Cutting a C₂₁H₁₅ cation with four hexagons into fragments: lower bounds in the extended Hubbard model

The neutral parent is C₂₁H₁₅, with the SMILES [CH2]c1c(C=C)c2cc3ccccc3cc2c2ccccc12. Its 21 carbons, numbered in that order, have one π orbital each, and the 24 bonds are 1–2–3–4–5, 6–7–…–21, 2–21, 3–6, 6–15, 8–13 and 16–21. The Hamiltonian is H = −t Σ hᵢⱼ + U Σ nᵢ↑nᵢ↓ + V Σ (nᵢ − 1)(nⱼ − 1), where hᵢⱼ = Σσ (c†ᵢσ cⱼσ + h.c.) hops along a bond. Here t = 1, U = 8 and V = 1 on the bonds, so energies are in units of t.

We bound E₀, the lowest energy of this finite lattice model with 20 π electrons, using interacting pieces of at most six atoms.

Bounds are rounded outwards (lower ones down, upper ones up, after a tiny safety margin that can shift even round values). Gaps and percentages come from the printed numbers.

From above, the best determinant found, with Sᶻ = 1, gives −7.656 and a matrix-product state of bond dimension 300 gives E₀ ≤ −10.347, with a hopping energy of −17.1. For a lower bound, put xᵢ = nᵢ − 1 and qᵢ = xᵢ²/2. Since Σxᵢ = −1, the on-site terms equal 8Σqᵢ − 4, and any multiple μ(Σxᵢ + 1) can be subtracted. If H is cut into pieces, E₀ is at least the sum of their lowest eigenvalues, each taken over all electron numbers N and spins S (Anderson's bound).

Start with the bonds. Each term is shared equally among those of the 24 pieces that contain it. Here μ = −3.6, which leaves a constant of −0.4. Like pieces share a row.

piece | how many | N, S | energy ≥
−h₁₂ + 8q₁ + (8/3)q₂ + 3.6x₁ + 1.2x₂ + x₁x₂ | 1 | 2, 0 | −0.954
−h₂₃ + (8/3)(q₂ + q₃) + 1.2(x₂ + x₃) + x₂x₃ | 7 | 2, 0 | −1.334
−h₃₄ + (8/3)q₃ + 4q₄ + 1.2x₃ + 1.8x₄ + x₃x₄ | 9 | 2, 0 | −1.175
−h₄₅ + 4q₄ + 8q₅ + 1.8x₄ + 3.6x₅ + x₄x₅ | 1 | 2, 0 | −0.769
−h₉,₁₀ + 4(q₉ + q₁₀) + 1.8(x₉ + x₁₀) + x₉x₁₀ | 6 | 2, 0 | −1.001

So E₀ ≥ −0.4 − 0.954 − 7×1.334 − 9×1.175 − 0.769 − 6×1.001 = −28.042. The pieces' ground states disagree: ⟨q₄⟩ is 0.070 in {4, 5} but 0.131 in {3, 4} (the trial state has 0.062). Moving a little of a term to the piece where it contributes the higher energy raises the sum.

The next table tunes the shares, then adds a free-electron piece that spans the whole graph (its minimum is −Σ|one-electron levels|), and then lets overlapping pieces trade terms Sᵢ·Sⱼ, xᵢxⱼ and longer hops that cancel in the sum. Each entry has its own tuned μ. A piece that lies inside a larger one is dropped. A linking piece is a bond that those rings miss, with its neighbours if that makes at most six.

pieces | how many | atoms in each | equal | tuned | free piece | trades | gap/hopping energy | seconds
bonds | 24 | 2 | −27.96 | −27.55 | −22.37 | −22.37 | 70% | 4.6
stars (an atom and its neighbours) | 19 | 3–4 | −15.78 | −13.71 | −13.71 | −13.65 | 19% | 11
connected triples | 35 | 3 | −18.01 | −16.24 | −16.24 | −16.11 | 34% | 17
hexagons with linking pieces | 6 | 4–6 | −13.76 | −13.08 | −13.08 | −12.98 | 15% | 24
connected sets of four | 60 | 4 | −17.44 | −13.31 | −13.31 | −13.10 | 16% | 270
bonds with all their neighbours | 22 | 4–6 | −15.25 | −12.63 | −12.63 | −12.40 | 12% | 110

For the bonds with all their neighbours, the three steps remove 53%, 0% and 5% of the equal shares' gap.

Here is a whole certificate on the hexagons with linking pieces, with the shares from the column “tuned” rounded. Here μ = −2.6, which leaves a constant of −1.4. A piece's slack is its mean in the trial state less its bound.

piece | copies | N, S | energy ≥ | slack
−h₁₂ − 0.4h₂₃ − 0.8h₂,₂₁ + 8q₁ + 5.9q₂ + 0.6q₃ + 1.8q₂₁ + 2.6x₁ + 1.8x₂ + 0.2x₃ + 0.6x₂₁ + x₁x₂ + 0.3(x₂x₃ + x₂x₂₁) | 1 | 4, 1 | −1.085 | 0.264
−0.4h₂₃ − (h₃₄ + h₄₅) − 0.7h₃₆ + 0.7q₂ + 5.6q₃ + 8(q₄ + q₅) + 1.8q₆ + 0.2x₂ + 1.6x₃ + 2.6(x₄ + x₅) + 0.6x₆ + 0.4(x₂x₃ + x₃x₆) + x₃x₄ + x₄x₅ | 1 | 5, 1/2 | −1.461 | 0.234
−0.2(h₂₃ + h₂,₂₁) − 0.3h₃₆ − 0.6h₆,₁₅ − h₁₅,₁₆ − 0.4h₁₆,₂₁ + 1.4q₂ + 1.8q₃ + 2.3q₆ + 4.5q₁₅ + 4.4q₁₆ + 1.9q₂₁ + 0.6x₂ + 0.8x₃ + 0.7x₆ + 1.4x₁₅ + 1.1x₁₆ + 0.5x₂₁ + 0.3(x₂x₃ + x₁₆x₂₁) + 0.7x₂x₂₁ + 0.6x₃x₆ + 0.1x₆x₁₅ + x₁₅x₁₆ | 1 | 5, 1/2 | −1.555 | 0.798
−(h₆₇ + h₇₈ + h₁₃,₁₄ + h₁₄,₁₅) − 0.4(h₆,₁₅ + h₈,₁₃) + 3.9(q₆ + q₈ + q₁₃) + 8(q₇ + q₁₄) + 3.5q₁₅ + 1.3x₆ + 2.6(x₇ + x₁₄) + x₈ + x₁₃ + 1.2x₁₅ + x₆x₇ + x₇x₈ + x₁₃x₁₄ + x₁₄x₁₅ + 0.9x₆x₁₅ + 0.7x₈x₁₃ | 1 | 5, 1/2 | −2.554 | 0.700
−(h₈₉ + h₉,₁₀ + h₁₀,₁₁ + h₁₁,₁₂ + h₁₂,₁₃) − 0.6h₈,₁₃ + 4.1(q₈ + q₁₃) + 8(q₉ + q₁₀ + q₁₁ + q₁₂) + 1.6(x₈ + x₁₃) + 2.6(x₉ + x₁₀ + x₁₁ + x₁₂) + x₈x₉ + x₉x₁₀ + x₁₀x₁₁ + x₁₁x₁₂ + x₁₂x₁₃ + 0.3x₈x₁₃ | 1 | 5, 1/2 | −2.567 | 0.531
−(h₁₆,₁₇ + h₁₇,₁₈ + h₁₈,₁₉ + h₁₉,₂₀ + h₂₀,₂₁) − 0.6h₁₆,₂₁ + 3.6q₁₆ + 8(q₁₇ + q₁₈ + q₁₉ + q₂₀) + 4.3q₂₁ + 1.5(x₁₆ + x₂₁) + 2.6(x₁₇ + x₁₈ + x₁₉ + x₂₀) + x₁₆x₁₇ + x₁₇x₁₈ + x₁₈x₁₉ + x₁₉x₂₀ + x₂₀x₂₁ + 0.7x₁₆x₂₁ | 1 | 5, 1/2 | −2.597 | 0.346

So E₀ ≥ −1.4 − 1.085 − 1.461 − 1.555 − 2.554 − 2.567 − 2.597 = −13.219. The slacks add up to 2.873, which is this certificate's gap up to rounding, and 28% of that lies in the piece on {2, 3, 6, 15, 16, 21}. The best entry in the table of all the cuts gives −12.40 ≤ E₀ ≤ −10.347.